From DQ towards DQG, one inequality at a time: the phosphinomethyl radical (H₂CPH₂), (5e, 5o)

The model geometry is Cs, with these bond lengths in Å: C–P 1.78; C–H1, C–H2 1.09; P–H3, P–H4 1.42. Angles: H1–C–P 120°, H3–P–C 100°. Dihedrals: H1–C–P–H3 52°, H2–C–P–H3 −149°. H is the Coulomb Hamiltonian of 5 electrons in the 5 natural orbitals of a ²A′ CASSCF/def2-SVP solution, with 10 inner orbitals (8 a′, 2 a″) kept full. This finite model is defined by its integrals in double precision, and its lower bounds say nothing about the continuum.

Orbitals (Cs labels; main atomic weights):
1 (a′): σ(P–H); H3/H4 1s 44%, P 3p 43%
2 (a″): σ(P–H); H3/H4 1s 54%, P 3p 44%
3 (a′): C 2p
4 (a″): σ*(P–H); P 3p 50%, H3/H4 1s 45%
5 (a′): σ*(P–H); H3/H4 1s 48%, P 3p 30%

The determinant Φ with occupations |22100⟩ and unpaired spins up lies at −380.7371 hartree. E is H's lowest doublet eigenvalue, in millihartree (mEh) from there, and −E will be called the correlation energy. Starting from the DQ lower bound, how much does each short violated inequality of type G buy?

Energy bounds are rounded outwards (lower ones down, upper ones up). The gaps and percentages that follow come from the printed numbers.

⟨H⟩ is linear in the one- and two-electron density matrices (the moments), so its minimum under conditions that every state obeys is a lower bound, here certified in interval arithmetic. The minimizing moments are called the optimum. With annihilators a, occupations n = a†a and their total N, ⟨B†B⟩ ≥ 0 for any linear combination B of monomials aa (D), a†a† (Q) or a†a (G). With S_z = S = 1/2, the sum rules are ⟨X(N↑ − 3)⟩ = ⟨X(N↓ − 2)⟩ = ⟨XS₊⟩ = 0 for X = 1 or a†a.

Full CI (39 ²A′ functions) gives a state Ψ with the leading weights |22100⟩ 0.979, |11111⟩ 0.0086, |20120⟩ 0.0044, |02102⟩ 0.0031, |20102⟩ 0.0024, |02120⟩ 0.0012 and occupations 1.982, 1.976, 1.000, 0.021, 0.021. Ψ proves E ≤ −29.786 and is numerically exact, so a lower bound's gap to that is its own slack. DQ gives E ≥ −43.01, a gap of 44% of the correlation energy, and DQG gives E ≥ −30.528 (2.5%, in 0.2 s). Each step below finds a few monomials that expose a violation in the last optimum, imposes the condition on all their combinations (a small block of its matrix), and minimizes again. Progress is given as a share of the way from DQ to DQG. Moments are uncertified, and those of the DQ optimum include the occupations 1.974, 1.974, 1.000, 0.026, 0.026.

Step 1. The optimum violates G on orbitals 1, 2 [σ(P–H)]. Take B₁ = a†₁↑a₂↓ and B₂ = a†₂↑a₁↓.
rounded mean of | Ψ | DQ
B₁†B₁ = (1−n₁↑)n₂↓ = n₂↓ − n₁↑n₂↓ | 0.004 | −0.001
B₂†B₂ = n₁↓(1−n₂↑) = n₁↓ − n₁↓n₂↑ | 0.007 | −0.002
B₁†B₂ = a†₂↓a₁↑a†₂↑a₁↓ = −a†₂↑a†₂↓a₁↓a₁↑ | −0.005 | −0.009
The last column's −0.002 for B₂ is already impossible, and the cross term makes it worse. For B = B₁ + B₂, ⟨B†B⟩ = −0.001 − 0.002 − 2×0.009 = −0.021, against 0.001 in Ψ. Then E ≥ −41.12, up by 1.89, and 15% of the way.

Step 2. The optimum violates G on orbitals 1, 2 [σ(P–H)] and 4, 5 [σ*(P–H)]. Take B₁ = a†₅↓a₁↓, B₂ = a†₄↑a₂↑ and B₃ = a†₂↓a₄↓.
rounded mean of | Ψ | after step 1
B₁†B₁ = n₁↓(1−n₅↓) = n₁↓ − n₁↓n₅↓ | 0.986 | 0.987
B₂†B₂ = n₂↑(1−n₄↑) = n₂↑ − n₂↑n₄↑ | 0.985 | 0.986
B₃†B₃ = (1−n₂↓)n₄↓ = n₄↓ − n₂↓n₄↓ | 0.007 | 0.013
B₁†B₂ = a†₁↓a₅↓a†₄↑a₂↑ = −a†₁↓a†₄↑a₅↓a₂↑ | 0.000 | 0.000
B₁†B₃ = a†₁↓a₅↓a†₂↓a₄↓ = −a†₁↓a†₂↓a₅↓a₄↓ | −0.001 | −0.112
B₂†B₃ = a†₂↑a₄↑a†₂↓a₄↓ = a†₂↑a†₂↓a₄↓a₄↑ | −0.066 | −0.107
For B = B₁ + B₂ + 7B₃, the last column gives ⟨B†B⟩ = 0.987 + 0.986 + 49×0.013 + 2×0.000 − 14×0.112 − 14×0.107 = −0.456, against 1.376 in Ψ. Then E ≥ −40.18, up by 0.94, and 23% of the way.

Step 3. The optimum violates G on orbitals 1, 2 [σ(P–H)]. Take B₁ = a†₁↓a₂↓ and B₂ = a†₁↑a₂↑.
rounded mean of | Ψ | after step 2
B₁†B₁ = (1−n₁↓)n₂↓ = n₂↓ − n₁↓n₂↓ | 0.009 | 0.000
B₂†B₂ = (1−n₁↑)n₂↑ = n₂↑ − n₁↑n₂↑ | 0.009 | 0.000
B₁†B₂ = a†₂↓a₁↓a†₁↑a₂↑ = −a†₁↑a†₂↓a₂↑a₁↓ | 0.004 | 0.007
In the last column B₁ has a mean square of about zero, which by Cauchy–Schwarz leaves no room for such a cross term. For B = B₁ − B₂, ⟨B†B⟩ = 0.000 + 0.000 − 2×0.007 = −0.014, against 0.010 in Ψ. Then E ≥ −39.88, up by 0.30, and 25% of the way.

Step 4. The optimum violates G on orbitals 1, 2 [σ(P–H)] and 4, 5 [σ*(P–H)]. Take B₁ = a†₅↓a₁↓, B₂ = a†₄↑a₂↑ and B₃ = a†₁↑a₅↑.
rounded mean of | Ψ | after step 3
B₁†B₁ = n₁↓(1−n₅↓) = n₁↓ − n₁↓n₅↓ | 0.986 | 0.987
B₂†B₂ = n₂↑(1−n₄↑) = n₂↑ − n₂↑n₄↑ | 0.985 | 0.983
B₃†B₃ = (1−n₁↑)n₅↑ = n₅↑ − n₁↑n₅↑ | 0.005 | 0.009
B₁†B₂ = a†₁↓a₅↓a†₄↑a₂↑ = −a†₁↓a†₄↑a₅↓a₂↑ | 0.000 | 0.001
B₁†B₃ = a†₁↓a₅↓a†₁↑a₅↑ = a†₁↑a†₁↓a₅↓a₅↑ | −0.056 | −0.104
B₂†B₃ = a†₂↑a₄↑a†₁↑a₅↑ = −a†₁↑a†₂↑a₅↑a₄↑ | −0.001 | −0.091
For B = B₁ + B₂ + 7B₃, the last column gives ⟨B†B⟩ = 0.987 + 0.983 + 49×0.009 + 2×0.001 − 14×0.104 − 14×0.091 = −0.317, against 1.418 in Ψ. Then E ≥ −39.30, up by 0.58, and 30% of the way.

Step 5. The optimum violates G on orbitals 1, 2 [σ(P–H)]. Take B₁ = a†₁↑a₁↓ and B₂ = a†₂↑a₂↓.
rounded mean of | Ψ | after step 4
B₁†B₁ = (1−n₁↑)n₁↓ = n₁↓ − n₁↑n₁↓ | 0.005 | 0.002
B₂†B₂ = (1−n₂↑)n₂↓ = n₂↓ − n₂↑n₂↓ | 0.004 | 0.000
B₁†B₂ = a†₁↓a₁↑a†₂↑a₂↓ = a†₁↓a†₂↑a₂↓a₁↑ | −0.004 | −0.007
In the last column B₂ has a mean square of about zero, which by Cauchy–Schwarz leaves no room for such a cross term. For B = B₁ + B₂, ⟨B†B⟩ = 0.002 + 0.000 − 2×0.007 = −0.012, against 0.001 in Ψ. Then E ≥ −37.63, up by 1.67, and 43% of the way.

Step 6. The optimum violates G on orbitals 1, 2 [σ(P–H)] and 4, 5 [σ*(P–H)]. Take B₁ = a†₄↑a₂↑, B₂ = a†₅↑a₁↑ and B₃ = a†₁↓a₅↓.
rounded mean of | Ψ | after step 5
B₁†B₁ = n₂↑(1−n₄↑) = n₂↑ − n₂↑n₄↑ | 0.985 | 0.987
B₂†B₂ = n₁↑(1−n₅↑) = n₁↑ − n₁↑n₅↑ | 0.986 | 0.986
B₃†B₃ = (1−n₁↓)n₅↓ = n₅↓ − n₁↓n₅↓ | 0.006 | 0.010
B₁†B₂ = a†₂↑a₄↑a†₅↑a₁↑ = −a†₂↑a†₅↑a₄↑a₁↑ | 0.006 | 0.002
B₁†B₃ = a†₂↑a₄↑a†₁↓a₅↓ = −a†₁↓a†₂↑a₅↓a₄↑ | −0.047 | −0.101
B₂†B₃ = a†₁↑a₅↑a†₁↓a₅↓ = a†₁↑a†₁↓a₅↓a₅↑ | −0.056 | −0.096
For B = B₁ + B₂ + 8B₃, the last column gives ⟨B†B⟩ = 0.987 + 0.986 + 64×0.010 + 2×0.002 − 16×0.101 − 16×0.096 = −0.535, against 0.719 in Ψ. Then E ≥ −36.53, up by 1.10, and 52% of the way.

Step 7. The optimum violates G on orbitals 4, 5 [σ*(P–H)]. Take B₁ = a†₅↑a₄↓ and B₂ = a†₄↑a₅↓.
rounded mean of | Ψ | after step 6
B₁†B₁ = n₄↓(1−n₅↑) = n₄↓ − n₄↓n₅↑ | 0.006 | 0.001
B₂†B₂ = (1−n₄↑)n₅↓ = n₅↓ − n₄↑n₅↓ | 0.006 | 0.000
B₁†B₂ = a†₄↓a₅↑a†₄↑a₅↓ = −a†₄↑a†₄↓a₅↓a₅↑ | −0.005 | −0.005
In the last column B₂ has a mean square of about zero, which by Cauchy–Schwarz leaves no room for such a cross term. For B = B₁ + B₂, ⟨B†B⟩ = 0.001 + 0.000 − 2×0.005 = −0.009, against 0.002 in Ψ. Then E ≥ −36.32, up by 0.21, and 54% of the way.

Step 8. The optimum violates G on orbitals 4, 5 [σ*(P–H)]. Take B₁ = a†₅↑a₅↓ and B₂ = a†₄↑a₄↓.
rounded mean of | Ψ | after step 7
B₁†B₁ = (1−n₅↑)n₅↓ = n₅↓ − n₅↑n₅↓ | 0.00454 | 0.00163
B₂†B₂ = (1−n₄↑)n₄↓ = n₄↓ − n₄↑n₄↓ | 0.00442 | 0.00096
B₁†B₂ = a†₅↓a₅↑a†₄↑a₄↓ = a†₄↑a†₅↓a₅↑a₄↓ | −0.00446 | −0.00511
In the last column the cross term's size exceeds the Cauchy–Schwarz limit √(0.00163×0.00096) = 0.00125. For B = B₁ + B₂, ⟨B†B⟩ = 0.00163 + 0.00096 − 2×0.00511 = −0.00763, against 0.00004 in Ψ. Then E ≥ −35.82, up by 0.50, and 58% of the way.

Step 9. The optimum violates G on orbitals 3 [C 2p] and 4, 5 [σ*(P–H)]. Take B₁ = a†₅↑a₄↓ and B₂ = a†₄↑a₃↓.
rounded mean of | Ψ | after step 8
B₁†B₁ = n₄↓(1−n₅↑) = n₄↓ − n₄↓n₅↑ | 0.0057 | 0.0030
B₂†B₂ = n₃↓(1−n₄↑) = n₃↓ − n₃↓n₄↑ | 0.0004 | −0.0002
B₁†B₂ = a†₄↓a₅↑a†₄↑a₃↓ = a†₄↑a†₄↓a₅↑a₃↓ | −0.0013 | −0.0034
The last column's −0.0002 for B₂ is already impossible, and the cross term makes it worse. For B = B₁ + B₂, ⟨B†B⟩ = 0.0030 − 0.0002 − 2×0.0034 = −0.0040, against 0.0035 in Ψ. Then E ≥ −35.68, up by 0.14, and 59% of the way.

Step 10. The optimum violates G on orbitals 2 [σ(P–H)], 3 [C 2p] and 4, 5 [σ*(P–H)]. Take B₁ = a†₄↑a₂↓, B₂ = a†₂↑a₄↓ and B₃ = a†₃↑a₅↓.
rounded mean of | Ψ | after step 9
B₁†B₁ = n₂↓(1−n₄↑) = n₂↓ − n₂↓n₄↑ | 0.9843 | 0.9849
B₂†B₂ = (1−n₂↑)n₄↓ = n₄↓ − n₂↑n₄↓ | 0.0066 | 0.0085
B₃†B₃ = (1−n₃↑)n₅↓ = n₅↓ − n₃↑n₅↓ | 0.0003 | 0.0010
B₁†B₂ = a†₂↓a₄↑a†₂↑a₄↓ = −a†₂↑a†₂↓a₄↓a₄↑ | 0.0663 | 0.0937
B₁†B₃ = a†₂↓a₄↑a†₃↑a₅↓ = a†₂↓a†₃↑a₅↓a₄↑ | −0.0137 | −0.0335
B₂†B₃ = a†₄↓a₂↑a†₃↑a₅↓ = −a†₃↑a†₄↓a₅↓a₂↑ | −0.0014 | 0.0002
For B = B₁ − 6B₂ + 6B₃, the last column gives ⟨B†B⟩ = 0.9849 + 36×0.0085 + 36×0.0010 − 12×0.0937 − 12×0.0335 − 72×0.0002 = −0.2139, against 0.3735 in Ψ. Then E ≥ −35.61, up by 0.07, and 59% of the way.

Some later steps, taken in the same way:
step | type | the block's lowest eigenvalue | E ≥ | of the way | gap over −E
15 | G | −0.0016 | −35.21 | 62% | 18%
20 | G | −0.0014 | −35.11 | 63% | 18%
30 | G | −0.00028 | −34.94 | 65% | 17%
40 | G | −0.00010 | −34.89 | 65% | 17%

At step 10, withdrawing the block of step 1, 2, 3, 4, 5, 6, 7, 8, 9 or 10 would cost 1.01, 0.83, 0.02, 0.53, 0.68, 1.24, 0.59, 0.54, 0.15 or 0.07 mEh. After step 40, the whole matrix still has an eigenvalue of −0.029 in G.